The ground-state spin of Ni₈Cu₇ as a 15-site fragment of the kagome lattice

Sites 1, 2, 5, 6, 7, 8, 11, 12 are Ni²⁺ (s = 1); sites 3, 4, 9, 10, 13, 14, 15 are Cu²⁺ (s = 1/2). H = Σ J Sᵢ·Sⱼ over 20 bonds (model values, cm⁻¹):
J = 20 on 1–3, 2–4, 3–5, 3–6, 4–7, 4–8, 6–9, 7–9, 9–11, 9–12, 10–11, 11–14, 12–13, 12–15
J = 12 on 5–6, 6–7, 7–8, 11–12
J = −10 on 10–14, 13–15
Without diagonalizing, which total spin from 1/2 to 23/2 has the least energy E(S)? M is the total Sᶻ.

Bounds are rounded outwards (lower ones down, upper ones up). Differences and the percentage come from the printed bounds.

Lieb–Mattis fails on the loop 3–5–6–3, with its 3 antiferromagnetic bonds. A best collinear state turns 2, 3, 5, 7, 10, 12, 14 down and frustrates 3–5, 4–8, 6–9, 9–11, for an energy −193 + 2×40 = −113 and |M| = 1/2. Others tie with it at |M| = 3/2. A matrix-product state certifies E(1/2) ≤ −205.02. Any sector with a lower bound above that is out.

Split H − 37M into solvable pieces, whose minima add up to a lower bound. S(A) sums the spins on the sites A, and a ⊗ b → c gives the sizes of two spins and of their sum. M′ is a piece's own M:
  3 S₁·S₃ − 4.5M′ is least at 1 ⊗ 1/2 → 1/2: 3×(−1) − 4.5×(1/2) = −5.25; likewise S₂·S₄
  −10 S₁₀·S₁₄ is least at 1/2 ⊗ 1/2 → 1: 10×(−0.25) = −2.5; likewise S₁₃·S₁₅
  7 S₃·S(1,5) − 17.5M′ is least at 1/2 ⊗ 2 → 3/2: 7×(−1.5) − 17.5×(3/2) = −36.75; likewise S₄·S(2,8)
  7 S₃·S(1,6) is least at 1/2 ⊗ 2 → 3/2: 7×(−1.5) = −10.5; likewise S₄·S(2,7)
  3 S₃·S(1,5,6) is least at 1/2 ⊗ 3 → 5/2: 3×(−2) = −6; likewise S₄·S(2,7,8)
  2 S₆·S(5,9) − 4M′ is least at 1 ⊗ 3/2 → 3/2: 2×(−1) − 4×(3/2) = −8; likewise S₇·S(8,9)
  1.5 S₉·S(6,7,11) is least at 1/2 ⊗ 3 → 5/2: 1.5×(−2) = −3; likewise S₉·S(6,7,12)
  3 S₉·S(6,7,11,12) is least at 1/2 ⊗ 4 → 7/2: 3×(−2.5) = −7.5
  16.5 S₁₁·S(10,14) − 31.5M′ is least at 1 ⊗ 1 → 1: 16.5×(−1) − 31.5×1 = −48; likewise S₁₂·S(13,15)
  3.5 S₁₁·S(9,10,14) − 5.5M′ is least at 1 ⊗ 3/2 → 3/2: 3.5×(−1) − 5.5×(3/2) = −11.75; likewise S₁₂·S(9,13,15)
  5 S(3,5,6)² − 15M′ is least at spin 1/2: 5×0.75 − 15×(1/2) = −3.75; likewise S(4,7,8)²
  6 S(6,7,9)² − 18M′ is least at spin 1/2: 6×0.75 − 18×(1/2) = −4.5
  6 S(9,11,12)² is least at spin 1/2: 6×0.75 = 4.5
Bonds in several pieces get their full J: 2×7 + 2×3 = 20 on 1–3; 10 + 7 + 3 = 20 on 3–5, 3–6; 10 + 2 = 12 on 5–6; 12 + 3 + 2 + 2×1.5 = 20 on 6–9; 12 + 3.5 + 3 + 1.5 = 20 on 9–11; 16.5 + 3.5 = 20 on 10–11 (and bonds equivalent by symmetry). The pieces' fields total 17.5 + 4.5 = 22 on 1, 2; 17.5 + 15 + 4.5 = 37 on 3, 4; 17.5 + 15 + 4 = 36.5 on 5, 8; 18 + 15 + 4 = 37 on 6, 7; 18 + 2×5.5 + 2×4 = 37 on 9; 31.5 + 5.5 = 37 on 10…15. The field missing on single spins costs at most 2×15×1 + 2×0.5×1 = 31. Subtract the squares' s(s+1) terms, 104.5. The sum is −2×5.25 − 2×2.5 − 2×36.75 − 2×10.5 − 2×6 − 2×8 − 2×3 − 7.5 − 2×48 − 2×11.75 − 2×3.75 − 4.5 + 4.5 − 31 − 104.5 = −414, so at M = S, E(S) ≥ −414 + 37S. That reaches −205.02 at S ≈ 5.65, and excludes S ≥ 13/2.

A moment bound minimizes ⟨H⟩ requiring only ⟨O†O⟩ ≥ 0 for spin polynomials O of a given degree (at degree 3, scalars and vectors on connected sites), and that S² acts as S(S+1) in the moments used. Optimality adds two facts about a sector's lowest state: ⟨[H, Sᵢ·Sⱼ×Sₖ]⟩ = 0, and ⟨[O, [H, O]]⟩ ≥ 0 for O = Σ c Sᵢ·Sⱼ. Certified bounds on E(S) (costs are for S = 1/2), with a dash where one wasn't run:
S | multiplets | degree 1 (35 moments, <0.1 s) ≥ | degree 2 (992, 2 s) ≥ | + optimality (992, 2 s) ≥ | + degree 3 (2032, 6 s) ≥ | trial ≤
1/2 | 15,190 | −307.97 | −211.62 | −209.76 | −206.83 | −205.02
3/2 | 25,114 | −307.97 | −211.61 | −209.79 | −206.87 | −204.99
5/2 | 27,342 | −307.97 | −210.25 | −208.44 | −205.59 | −204.47
7/2 | 23,114 | −307.42 | −203.56 | – | – | –
9/2 | 15,878 | −302.87 | −189.51 | – | – | –
11/2 | 8974 | −292.85 | −168.23 | – | – | –
The spins not listed are already excluded.

Degree 1 removes none; degree 2 removes S = 7/2, 9/2 and 11/2; optimality removes none; degree 3 removes none. E(1/2) is enclosed to 1.81 cm⁻¹ (0.88% of 205.02). The bounds don't decide among S = 1/2, 3/2 and 5/2. The trial energy for S = 3/2 is 0.03 cm⁻¹ above that for 1/2, and E(3/2) is enclosed to 1.88.

Uncertified, symmetrized ⟨Sᵢ·Sⱼ⟩ at S = 1/2 in the last relaxation (trial state in brackets), for one bond of each symmetry class: −0.90 (−0.92) on 1–3, −0.29 (−0.27) on 3–5, −0.06 (−0.01) on 3–6, −1.44 (−1.47) on 5–6, −0.77 (−0.85) on 6–7, −0.37 (−0.33) on 6–9, −0.32 (−0.33) on 9–11, −0.94 (−0.94) on 10–11, 0.25 (0.25) on 10–14, −0.41 (−0.38) on 11–12.